Pairing of 7 active spin-½ atoms in shells of a circular trap: quasi-spin bounds

The model keeps seven levels at ε = 0, 1, 2, 3, 4, 5, 6 (in model units), with room for 1, 2, 3, 4, 5, 6, 7 time-reversed pairs. Of the 7 spin-½ atoms, one in level 6 stays unpaired (seniority 1), and its fixed energy 5 is left out. With p_j pairs in level j, and S₊ = Σ S_j₊ creating a pair in any state,
H = 2 p₂ + 4 p₃ + 6 p₄ + 8 p₅ + 10 p₆ + 12 p₇ − G S₊S₋, G = 0.2.
Bound the lowest energy E in this sector.

Bounds are rounded outwards (lower ones down, upper ones up), and the terms that go into them to the safe side. Gaps come from the printed numbers, unless stated otherwise.

Blocking leaves Ω = 1, 2, 3, 4, 5, 5, 7 places for 3 pairs. The levels are quasi-spins 1/2, 1, 3/2, 2, 5/2, 5/2, 7/2, with S_j₊S_j₋ = p_j(Ω_j − p_j + 1). The Fermi sea p = (1, 2, 0, 0, 0, 0, 0) gives E ≤ 4 − 0.2·(1·1 + 2·1) = 3.4. The total quasi-spin is ≤ 27/2, so its Casimir gives S₊S₋ ≤ 3·25 = 75 and E ≥ 4 − 0.2·75 = −11. The state φ that attains 75 fills each level to 1/9, and has energy (1/9)·214 − 15 ≤ 8.778.

Cooper pairs as bosons. Since p_j ≥ S_j₊S_j₋/Ω_j, Cauchy–Schwarz shows that each pair has at least the energy z, for any z < 0 with G Σ Ω_j/(2ε_j − z) ≤ 1. At z = −0.6992 that sum is 0.2·(1/0.6992 + 2/2.6992 + 3/4.6992 + 4/6.6992 + 5/8.6992 + 5/10.6992 + 7/12.6992) < 1, so E ≥ 3·(−0.6992) ≥ −2.098.

Two-level pieces. Write H as a sum of six pieces, each with one step of the spectrum and a share of G, so that E is at least the sum of their minima. With q pairs above level k, a piece is tridiagonal in q, for two quasi-spins that Perron–Frobenius makes maximal.
k | piece | quasi-spins | q | lowest ≥
1 | 2 q − 0.002 S₊S₋ | 1/2, 13 | 2 to 3 | 3.8978
2 | 2 q − 0.066 S₊S₋ | 3/2, 12 | 0 to 3 | −0.8995
3 | 2 q − 0.064 S₊S₋ | 3, 21/2 | 0 to 3 | −1.7291
4 | 2 q − 0.046 S₊S₋ | 5, 17/2 | 0 to 3 | −1.6223
5 | 2 q − 0.02 S₊S₋ | 15/2, 6 | 0 to 3 | −0.8730
6 | 2 q − 0.002 S₊S₋ | 10, 7/2 | 0 to 3 | −0.1088
Piece 1 has diagonal (3.898, 5.856) and off-diagonal −0.002·(√72). Shifted by −3.8978, its pivots are 0.000200, 0.52 > 0.
Piece 2 has diagonal (−0.198, 0.152, 0.766, 1.644) and off-diagonal −0.066·(√72, √184, √198). Shifted by 0.8995, its pivots are 0.702, 0.604, 0.339, 0.0024 > 0.
Piece 3 has diagonal (−0.768, 0.016, 1.056, 2.352) and off-diagonal −0.064·(√252, 20, √342). Shifted by 1.7291, its pivots are 0.961, 0.671, 0.344, 0.0071 > 0.
Summing all six, E ≥ −1.335.

Cauchy–Schwarz. With weights w = 0.145, 0.205, 0.16, 0.139, 0.129, 0.103, 0.119 of sum 1, S₊S₋ ≤ Σ S_j₊S_j₋/w_j, so H ≥ Σ f_j(p_j) with convex f_j:
f₁ = −(0.2/0.145) p(2 − p), increments −1.379
f₂ = 2 p − (0.2/0.205) p(3 − p), increments 0.049, 2.000
f₃ = 4 p − (0.2/0.16) p(4 − p), increments 0.250, 2.750, 5.250
f₄ = 6 p − (0.2/0.139) p(5 − p), increments 0.245, 3.122, 6.000, 8.878
f₅ = 8 p − (0.2/0.129) p(6 − p), increments 0.248, 3.349, 6.450, 9.550, 12.651
f₆ = 10 p − (0.2/0.103) p(6 − p), increments 0.291, 4.175, 8.058, 11.942, 15.825
f₇ = 12 p − (0.2/0.119) p(8 − p), increments 0.235, 3.597, 6.958, 10.319, 13.681, 17.042, 20.403
The 3 smallest increments end at 0.235 (next: 0.245) and give p = (1, 1, 0, 0, 0, 0, 1), so E ≥ −1.3794 + 0.0487 + 0 + 0 + 0 + 0 + 0.2352 ≥ −1.096.

Barta. No off-diagonal element of H is positive, so E is at least the least local energy Hψ/ψ of any ψ > 0. With the amplitude Π x_j^p_j on each placement of the 3 pairs, Hψ/ψ = Σ 2ε_j p_j − G[3 + (Σ p_j/x_j)(Σ (Ω_j − p_j) x_j)]. For x = 1, 0.714, 0.309, 0.2, 0.152, 0.122, 0.102, the five lowest of the 76 fillings p and the highest are
(0, 0, 0, 3, 0, 0, 0): 18 − 0.2·(3 + 15·5.639) ≥ 0.483
(1, 0, 2, 0, 0, 0, 0): 8 − 0.2·(3 + 7.4725·4.621) ≥ 0.493
(0, 0, 0, 0, 0, 0, 3): 36 − 0.2·(3 + (500/17)·5.933) ≥ 0.500
(1, 2, 0, 0, 0, 0, 0): 4 − 0.2·(3 + 3.8012·3.811) ≥ 0.502
(0, 0, 0, 0, 0, 3, 0): 30 − 0.2·(3 + 24.5902·5.873) ≥ 0.516
(0, 2, 0, 0, 0, 0, 1): 16 − 0.2·(3 + 12.6051·4.709) ≥ 3.528
So E ≥ 0.483.

The projected BCS state (S₁₊ + 0.53 S₂₊ + 0.24 S₃₊ + 0.15 S₄₊ + 0.1 S₅₊ + 0.081 S₆₊ + 0.066 S₇₊)³|blocked⟩/3! has a squared norm of about 0.427, the t³ coefficient of (1 + t) (1 + 0.2809 t)² (1 + 0.0576 t)³ (1 + 0.0225 t)⁴ (1 + 0.01 t)⁵ (1 + 0.006561 t)⁵ (1 + 0.004356 t)⁷. It has ⟨p⟩ ≈ 0.830, 1.09, 0.479, 0.263, 0.149, 0.0983, 0.0917 and, from unrounded values, Σ 2ε_j⟨p_j⟩ ≤ 8.94926 and ⟨S₊S₋⟩ ≥ 38.42437, so E ≤ 8.94926 − 0.2·38.42437 ≤ 1.2644. Barta's least and greatest local energies Hψ/ψ for a converged ψ > 0 (76 components, 20 ms) give 1.2308 ≤ E ≤ 1.2309, with ⟨p⟩ ≈ 0.834, 1.12, 0.463, 0.243, 0.158, 0.0959, 0.0899. That upper bound is a gain of 2.1691 on the sea, of which this projected state misses 1.5%.

The column G = 0.2 gives the gap from each lower bound above to 1.2309, as a share of that gain. The other two use their own gains, and retuned, unrounded bounds.
method | G = 0.05 | G = 0.2 | G = 0.8 | time
Casimir | 8854% | 564% | 46% | <1 ms
bosons | 4.7% | 153% | 13% | 0.2 s
two-level pieces | 439% | 118% | 3.6% | 0.2 s
Cauchy–Schwarz | 472% | 107% | 13% | 90 ms
Barta | 164% | 34% | 0.42% | 70 ms